The saturation field of the spin-1 XX trimerized chain with single-ion anisotropy and biquadratic exchange

Each cell n ∈ ℤ has spins aₙ, bₙ and cₙ of length 1 (ħ = 1), and

H = H₀ − h Sᶻ_total, with H₀ = Σₙ [aˣₙbˣₙ + aʸₙbʸₙ + bˣₙcˣₙ + bʸₙcʸₙ + 0.5 (cˣₙaˣₙ₊₁ + cʸₙaʸₙ₊₁) + 2 [(aᶻₙ)² + (bᶻₙ)² + (cᶻₙ)²] − (aₙ·bₙ)² − (bₙ·cₙ)²].

Bracket h_sat, the least h at which the polarized state is a ground state.

Bounds and percentage ranges are rounded outwards (lower ends down, upper ends up), but values after ≈ are rounded to the nearest. Excesses come from the printed numbers.

The polarized state has ⟨H₀⟩ = 3 × 2 × 1 − 2 × 1 = 4 per cell. A magnon (one spin lowered by a step) of momentum k costs an eigenvalue of h + T, where the Hermitian matrix T has

T_aa = −2, T_bb = −2, T_cc = −2, T_ab = 1, T_ac = 0.5 e^(−ik), T_bc = 1.

With u = cos k, det(h + T) = h³ − 6h² + 9.75h + u − 3.5. This is (h − 2.5)(h² − 3.5h + 1) at k = 0 and (h − 1.5)(h² − 4.5h + 3) at k = π. Over all k, the largest root in h occurs at k = π. Below it a magnon lowers the energy, so h_sat ≥ h₁ = (9 + √33)/4 ≈ 3.68614.

N magnons that change H₀ by E prove h_sat ≥ −E/N. A site named twice is lowered twice. On Bloch sums of the magnon pairs a₁b₁, a₁c₁, b₁b₁ and b₁c₁ with momentum 0, H₀ changes by [[−5, 1, 2, 0], [1, −4, 0, 1], [2, 0, −2, 2], [0, 1, 2, −5]], with lowest level at most −7.1755, so h_sat ≥ 3.5877, not yet above h₁. Each row below limits the span from the first magnon to the last, in sites ordered a₁, b₁, c₁, a₂, …, which cramps the larger N.

N | greatest span | states | momentum | mean span | h_sat ≥ | above h₁?
2 | 48 | 147 | 0 | 0.9 | 4.0365 | yes
3 | 24 | 972 | π | 4.7 | 3.9374 | yes
4 | 12 | 1290 | 0 | 7.0 | 4.0305 | yes
5 | 8 | 1134 | π | 6.5 | 3.9526 | yes
6 | 6 | 648 | 0 | 5.7 | 3.6558 | no

The two magnons favour a₁b₁ (28%), b₁c₁ (28%) and b₁b₁ (18%), with the rest spread over other configurations.

From above, H is the sum of the translates of

K = aˣ₁bˣ₁ + aʸ₁bʸ₁ + bˣ₁cˣ₁ + bʸ₁cʸ₁ + (1/2) (cˣ₁aˣ₂ + cʸ₁aʸ₂) + (aᶻ₁)² + (aᶻ₂)² + 2 [(bᶻ₁)² + (cᶻ₁)²] − (a₁·b₁)² − (b₁·c₁)² − h[(1/2) (aᶻ₁ + aᶻ₂) + bᶻ₁ + cᶻ₁],

whose polarized state lies below all its states with 1, 2, 3 and 4 magnons beyond h ≈ 3.785, 4.5741, 4.133 and 3.646 respectively (no larger number needs more than the highest of these), so h_sat ≤ 4.575. Longer runs of sites, and added terms that cancel between translates, give these upper bounds:

best cluster tried of each length | equal shares | best terms added | excess over 4.0365 | time
a₁…a₂ | 4.575 | 4.095 | 1.4% | 0.1 s
a₁…b₂ | 4.704 | 4.071 | 0.85% | 0.2 s
b₁…a₃ | 5.711 | 4.061 | 0.61% | 0.9 s

So 4.0365 ≤ h_sat ≤ 4.061, which exceeds h₁ by 9.5 to 10.2%. The lower bound comes from the row with N = 2 and greatest span 48, and the upper from the row b₁…a₃, by separate certificates that are not printed.

With coupling g on (aₙ·bₙ)² + (bₙ·cₙ)², and 2, 3 and 4 magnons kept within spans of only 32, 16 and 10 sites, which can understate or hide their binding:

g | h₁ | reached at | from 2 to 4 magnons | best upper bound on b₁…a₃
−0.25 | (9 + √33)/4 ≈ 3.6861 | k = π | not needed | 3.6862
−0.5 | (9 + √33)/4 ≈ 3.6861 | k = π | not needed | 3.6862
−1.5 | (9 + √33)/4 ≈ 3.6861 | k = π | 4.8125 (N = 2) | 4.8191
−2 | (9 + √33)/4 ≈ 3.6861 | k = π | 5.6866 (N = 2) | 5.6890
−3 | (9 + √33)/4 ≈ 3.6861 | k = π | 7.5498 (N = 2) | 7.5505